Bounds on the magnetization curve of the mixed-spin (1, 1/2) Heisenberg antiferromagnet on the pendant-spin Union Jack lattice, J = (1, 1, 1, 1/2)

Spins 1 (A sites) and 1/2 (B, C and D sites) sit on the infinite Union Jack lattice with one extra site hanging from every site. Its 2D cell has four sites (A, B, C, D), and A(1,0) is A shifted by (1,0) cells. Each cell's eight bonds form four symmetry classes:
class 1, J₁ = 1: A–A(1,0), A–A(0,1) (making a connected net)
class 2, J₂ = 1: A–B, A–B(1,0), A–B(0,−1), A–B(1,−1) (making a connected net)
class 3, J₃ = 1: A–C (to the pendant sites, making dimers)
class 4, J₄ = 1/2: B–D (to the pendant sites, making dimers)
H = Σ J Sᵢ·Sⱼ − h Σ Sᶻᵢ counts each bond once, with ħ = 1. Bound the ground-state energy per site e at every h ≥ 0, and the field h* at which all spins become polarized.

Decimal bounds and ranges are rounded outwards (lower ends down, upper ends up). Gaps and the trial energy's size come from the rounded bounds.

Let c₁, c₂, c₃, c₄ be the mean of ⟨S·S⟩ over each class, and m that of ⟨Sᶻ⟩, which by site letter is m = (1/4)m(A) + (1/4)m(B) + (1/4)m(C) + (1/4)m(D). Then e = (1/2)c₁ + c₂ + (1/4)c₃ + (1/8)c₄ − hm. A piece with total spin T has Tᶻ ≤ T, so any rising line under its levels, plotted against T, is an operator inequality in Tᶻ. Averaged over the piece's symmetry copies, it holds for these means in any state. S₁, S₂, … are a piece's spins as listed, and a sum of spins shares its letter with its quantum number.

The bond A–A(1,0) has levels −2, −1, 1 at T = 0, 1, 2, so c₁ ≥ max[−2, 2m(A) − 2, 4m(A) − 3].
The bond B–A has levels −1, 1/2 at T = 1/2, 3/2, so c₂ ≥ max[−1, (3/2)m(A) + (3/2)m(B) − 7/4].
The bond C–A likewise gives c₃ ≥ max[−1, (3/2)m(A) + (3/2)m(C) − 7/4].
The bond B–D has levels −3/4, 1/4 at T = 0, 1, so c₄ ≥ max[−3/4, m(B) + m(D) − 3/4].
(a) On the triangle {B, A, A(0,1)}, T = S₁+S₂+S₃ gives S₁·S₂ + S₁·S₃ + S₂·S₃ = (1/2)T(T+1) − 19/8. Its lowest level for each T is −2, −1/2, 2 at T = 1/2, 3/2, 5/2, and Tᶻ averages to 2m(A) + m(B). So
  c₁ + 2c₂ ≥ max[−2, 3m(A) + (3/2)m(B) − 11/4, 5m(A) + (5/2)m(B) − 17/4].
(b) On the 5-site piece {A, C, A(−1,0), B, B(0,−1)}, K = S₄+S₅, L = S₃+K, M = S₂+L and T = S₁+M give 2S₁·M + 3S₃·K = T(T+1) − M(M+1) + (3/2)L(L+1) − (3/2)K(K+1) − 5. Its lowest level for each T is −8, −5, 0, 8 at T = 1/2, 3/2, 5/2, 7/2, and Tᶻ averages to 2m(A) + 2m(B) + m(C). So
  2c₁ + 10c₂ + 2c₃ ≥ max[−8, 6m(A) + 6m(B) + 3m(C) − 19/2, 10m(A) + 10m(B) + 5m(C) − 25/2, 16m(A) + 16m(B) + 8m(C) − 20].
(c) On the square pyramid {B, A, A(−1,1), A(−1,0), A(0,1)}, K = S₂+S₃, L = S₄+S₅ and T = S₁+K+L give S₁·K + S₁·L + K·L = (1/2)T(T+1) − (1/2)L(L+1) − (1/2)K(K+1) − 3/8. Its lowest level for each T is −6, −9/2, −2, 3/2, 6 at T = 1/2, 3/2, 5/2, 7/2, 9/2, and Tᶻ averages to 4m(A) + m(B). So
  4c₁ + 4c₂ ≥ max[−6, 6m(A) + (3/2)m(B) − 27/4, 10m(A) + (5/2)m(B) − 33/4, 14m(A) + (7/2)m(B) − 43/4, 18m(A) + (9/2)m(B) − 57/4].

Minimizing e under these, with c₁ ≤ 1, c₂ ≤ 1/2, c₃ ≤ 1/2, c₄ ≤ 1/4, |m(A)| ≤ 1, |m(B)| ≤ 1/2, |m(C)| ≤ 1/2 and |m(D)| ≤ 1/2, gives a broken line:
h | optimal c₁, c₂, c₃, c₄ | optimal m(A), m(B), m(C), m(D) | e ≥
0 to 1/2 | −9/8, −3/8, −1, −3/4 | 1/7, −1/14, 5/14, 1/14 | −41/32 − (1/8)h
1/2 to 2 | −9/8, −3/8, −1, −1/4 | 0, 0, 1/2, 1/2 | −39/32 − (1/4)h
2 to 11/2 | −3/2, 0, −1, 1/4 | 0, 1/2, 1/2, 1/2 | −31/32 − (3/8)h
11/2 to 7 | −5/4, 1/8, −5/8, 1/4 | 1/4, 1/2, 1/2, 1/2 | −5/8 − (7/16)h
7 to 10 | −11/16, 3/16, −1/4, 1/4 | 1/2, 1/2, 1/2, 1/2 | −3/16 − (1/2)h
10 to 23/2 | 0, 3/8, 1/8, 1/4 | 3/4, 1/2, 1/2, 1/2 | 7/16 − (9/16)h
above 23/2 | 1, 1/2, 1/2, 1/4 | 1, 1/2, 1/2, 1/2 | 37/32 − (5/8)h
As e is concave in h, and its slope is at least −5/8, only the corners need proof, each by a positive combination of the inequalities. For example:
  h = 0: e = (1/8)c₃ + (1/8)c₄ + (1/8)(c₁ + 5c₂ + c₃) + (3/8)(c₁ + c₂) ≥ −1/8 − 3/32 − 1/2 − 9/16 = −41/32
  h = 11/2: e = (31/64)(−m(B)) + (7/8)(−m(C)) + (5/4)(−m(D)) + (1/16)(2c₃ − 3m(A) − 3m(C)) + (1/8)(c₄ − m(B) − m(D)) + (1/16)(2c₁ + 10c₂ + 2c₃ − 10m(A) − 10m(B) − 5m(C)) + (3/64)(8c₁ + 8c₂ − 12m(A) − 3m(B)) ≥ −31/128 − 7/16 − 5/8 − 7/32 − 3/32 − 25/32 − 81/128 = −97/32
  h = 23/2: e = (3/2)(−m(B)) + (5/2)(−m(C)) + (11/4)(−m(D)) + (1/8)(2c₃ − 3m(A) − 3m(C)) + (1/8)(c₄ − m(B) − m(D)) + (1/4)(2c₁ + 4c₂ − 10m(A) − 5m(B)) ≥ −3/4 − 5/4 − 11/8 − 7/16 − 3/32 − 17/8 = −193/32

Trial states give upper bounds. In the cone state the spins have azimuth 0° at A, 0° at B, 180° at C, 180° at D, advancing by 180° and 180° per cell along the axes, and one polar angle θ. So e ≤ −(21/32) sin²θ + (37/32) cos²θ − (5/8)h cos θ, which is least at cos θ = (5/29)h, up to 1.
State 1 has all spins up: c₁ = 1, c₂ = 1/2, c₃ = 1/2, c₄ = 1/4 and m = 5/8, so e ≤ 37/32 − (5/8)h.

The pieces are added one at a time below. Gaps are relative to 0.656, the size of the trial energy at h = 0. The last column is what the inequalities allow once e is at most the trial energy, before that is rounded.
h | e ≥ from bonds | with (a) | with (b) | with (c) | e ≤ | gap | m over its saturated value
0 | −2.344 | −1.344 | −1.344 | −1.282 | −0.656 (cone) | 95% | ≤ 0.70
2 | −2.969 | −1.969 | −1.907 | −1.719 | −0.871 (cone) | 129% | ≤ 0.87
4 | −3.719 | −2.719 | −2.619 | −2.469 | −1.518 (cone) | 145% | 0.09 to 0.97
6 | −4.469 | −3.469 | −3.369 | −3.250 | −2.593 (state 1) | 100% | 0.36 to 1.00
8 | −5.219 | −4.282 | −4.282 | −4.188 | −3.843 (state 1) | 53% | 0.56 to 1.00
10 | −5.969 | −5.282 | −5.282 | −5.188 | −5.093 (state 1) | 14% | 0.75 to 1.00

Above h = 23/2 the lower bound equals the polarized state's energy, so h* ≤ 23/2. The cone is lower than that state up to h = 29/5. Small tilts εu, with u = 8, 0, −1, 0 on A, B, C, D and reversed with each step along the first or second axis, do better. As Σ(uᵢ − uⱼ)² is 512, 256, 81 and 0 by class, they change a cell's energy by ε²/2 times hΣSᵢuᵢ² − ΣJSᵢSⱼ(uᵢ − uⱼ)² = (129/2)h − 1361/2, which is negative for h < 1361/129. So 10.550 ≤ h* ≤ 11.500.